Bosons in a Landau level at ν = 1 with V₀ and V₂ repulsion: bounds in the thermodynamic limit

Bosons are restricted to a Landau level of the infinite plane, at filling ν = 1. Pairs of relative angular momentum m have the energies V₀ = 1 and V₂ = 0.75, and the others none. The magnetic length is 1. Bound e, the least energy per particle of a translation-invariant state.

Bounds are rounded outwards (lower ones down, upper ones up). Gaps come from the printed numbers.

Uncorrelated bosons have e₀ = 2ν Σ V_m = 3.5. A condensate with one vortex per cell has e = ν Σ_G u(G) over the reciprocal lattice, with u = Σ V_m L_m(G²) exp(−G²/2) = (7/4 − (3/2) G² + (3/8) G⁴) exp(−G²/2). Averaged over translations, these bound e from above. Each u is taken at the unrounded G, and r collects the further shells and the rounding.
Triangular, G ≈ 0, 2.69, 4.67, 5.39: 1·[1.75 + 6·0.282 + 6·0.00276 + 6·0.000137 + r] ≤ 3.46, with r ≈ −0.0005.
Square, G ≈ 0, 2.51, 3.54, 5.01: 1·[1.75 + 4·0.308 + 4·0.0787 + 4·0.000701 + r] ≤ 3.31, with r ≈ 0.0006.
Rectangular of aspect 2.5 (the best of 32 further shapes), G ≈ 0, 1.59, 3.17, 3.96: 1·[1.75 + 2·0.0993 + 2·0.161 + 2·0.0275 + r] ≤ 2.38, with r ≈ 0.05.

The pair projector on m has the Fourier transform 4π L_m(q²) exp(−q²/2), with Laguerre's L_m. A positive-definite interaction costs at least its Hartree energy less its self-energy, which for that projector is ν − (−1)^m per particle. Pairs with odd m don't occur, so their energies can be changed freely, and the others can be lowered. So use any pair energies w_m with w_m ≤ V_m for even m and P(x) = Σ w_m L_m(x) ≥ 0 for x = q² ≥ 0. Then e ≥ 2 Σ_odd w_m.
With w₀, …, w₃ = 1, 0.41, 0.29, 0, Σ w_m L_m(x) = 1.7 − 0.99 x + 0.29 x²/2!. An exact root count shows P ≥ 0, with a local minimum of 0.010 at q ≈ 1.85. So e ≥ 0·1.29 + 2·0.41 ≥ 0.82.
With w₀, …, w₅ = 1, 0.446, 0.387, 0.119, 0, −0.015, Σ w_m L_m(x) = 1.937 − 1.502 x + 0.594 x²/2! + 0.031 x³/3! − 0.075 x⁴/4! + 0.015 x⁵/5!. An exact root count shows P ≥ 0, with local minima of 0.00028 at q ≈ 1.64 and 0.33 at q ≈ 3.83. So e ≥ 0·1.387 + 2·0.55 ≥ 1.10.

The table gives the best such bound, with w_m to six places, as more m are used. It also describes the dual optimum (uncertified): the rings where P = 0, which carry all its structure factor, and its pairs per particle in each channel, which would be 2 without correlations.
m ≤ | e ≥ | gap | first rings, q | pairs, m = 0, 2, … | time
1 | 0.00 | 213% | – | – | 80 ms
3 | 0.82 | 139% | 1.85 | 0.83, 0 | 0.2 s
5 | 1.10 | 114% | 1.64, 3.85 | 1.10, 0, 5.75 | 0.2 s
7 | 1.10 | 114% | 1.64, 3.82 | 1.11, 0, 5.64, 0 | 0.3 s
9 | 1.11 | 113% | 1.63, 3.77 | 1.12, 0, 5.45, 0.98 | 0.3 s
13 | 1.14 | 111% | 1.61, 3.55, 4.32 | 1.14, 0, 5.03, 2.30 | 0.4 s
21 | 1.14 | 111% | 1.61, 3.52, 4.23 | 1.14, 0, 4.99, 2.38 | 0.6 s
33 | 1.14 | 111% | 1.61, 3.50, 4.07 | 1.15, 0, 4.97, 2.43 | 0.9 s
So 1.14 ≤ e ≤ 2.38, with the lower bound from the row m ≤ 13, whose own certificate isn't printed. Gaps are shares of e₀ − 2.38 = 1.12, and include the trial state's error.

Other fillings, with m ≤ 21:
ν | e ≥ | e ≤ | best state tried
2/3 | 0.49 | 1.59 | rectangular of aspect 2.5
3/2 | 2.14 | 3.57 | rectangular of aspect 2.5
3 | 5.22 | 7.13 | rectangular of aspect 2.5
6 | 11.54 | 14.26 | rectangular of aspect 2.5
20 | 41.40 | 47.52 | rectangular of aspect 2.5